Anticommutation bounds for the XY model on a gyroelongated triangular bipyramid

With Pauli matrices X, Y, Z on 8 sites, H is the sum of
4XᵢXⱼ + YᵢYⱼ on i–j = 1–2, 1–3, 1–4, 1–5, 1–7, 2–3, 2–5, 2–6, 2–7, 3–4, 3–6, 3–7, 4–5, 4–6, 4–8, 5–6, 5–8, 6–8
Bound its lowest eigenvalue E₀.

Bounds, including those on the stars' eigenvalues, are rounded outwards (lower ones down, upper ones up). Percentages come from the printed bounds.

The 36 terms alone give E₀ ≥ −18×4 − 18×1 = −90. If strings P anticommute in pairs, (Σ cP)² = Σ c². Split H into such groups, and add up their minima:
  4X₁X₂ + Y₁Y₃ ≥ −√17
  Y₁Y₂ + 4X₁X₄ ≥ −√17
  4X₁X₃ + Y₃Y₄ ≥ −√17
  Y₁Y₄ + 4X₄X₈ ≥ −√17
  4X₁X₅ + Y₅Y₈ ≥ −√17
  Y₁Y₅ + 4X₄X₅ ≥ −√17
  4X₁X₇ + Y₂Y₇ ≥ −√17
  Y₁Y₇ + 4X₂X₇ ≥ −√17
  4X₂X₃ + Y₃Y₆ ≥ −√17
  Y₂Y₃ + 4X₃X₇ ≥ −√17
  4X₂X₅ + Y₂Y₆ ≥ −√17
  Y₂Y₅ + 4X₂X₆ ≥ −√17
  4X₃X₄ + Y₃Y₇ ≥ −√17
  4X₃X₆ + Y₄Y₆ ≥ −√17
  Y₄Y₅ + 4X₅X₆ ≥ −√17
  4X₄X₆ + Y₆Y₈ ≥ −√17
  Y₄Y₈ + 4X₆X₈ ≥ −√17
  Y₅Y₆ + 4X₅X₈ ≥ −√17
So E₀ ≥ −18×√17 ≥ −74.216.

Or split H into stars, each with half of each of one site's bonds. Their lowest eigenvalues are at least −10.08 for {1…6} and −6.106 for {7,8}, so E₀ ≥ −72.692.

From above, take a stabilizer state with X₁X₂ = X₁X₄ = X₂X₆ = X₃X₇ = Y₃Y₇ = X₅X₈ = Y₅Y₈ = −1. Then X₄X₆ = X₁X₂·X₁X₄·X₂X₆ = −1. The other 28 terms average 0, as each anticommutes with one of these (Y₁Y₂ with X₁X₄, X₁X₃ with Y₃Y₇, Y₁Y₃ with X₁X₂, Y₁Y₄ with X₁X₂, X₁X₅ with Y₅Y₈, Y₁Y₅ with X₁X₂, X₁X₇ with Y₃Y₇, Y₁Y₇ with X₁X₂, …). So E₀ ≤ −6×4 − 2×1 = −26.

Diagonalization certifies −27.58061 ≤ E₀ ≤ −27.58060. Relative to that upper bound, the groups are 169% off, the stars 164% and the stabilizer state 5.7%. A moment bound minimizes ⟨H⟩ requiring only ⟨O†O⟩ ≥ 0, for O in the span of 1 and:
  the 24 single Paulis (18 moments after symmetry): E₀ ≥ −37.501, 36% off
  the 36 terms, knowing only which anticommute (Lovász): E₀ ≥ −74.216, 169% off
  the terms, with their true products (51 moments): E₀ ≥ −29.275, 6.1% off
  + all strings on a site or bond (171 moments, 0.1 s): E₀ ≥ −28.575, 3.6% off
  + products of touching terms (304 moments, 2 s): E₀ ≥ −27.5807, <0.001% off
  + products of any two terms (540 moments, 30 s): E₀ ≥ −27.5807, <0.001% off

Uncertified means of each type of term:
term | Lovász | last relaxation | a ground state
XX | −0.970 | −0.326 | −0.326
YY | −0.243 | −0.229 | −0.229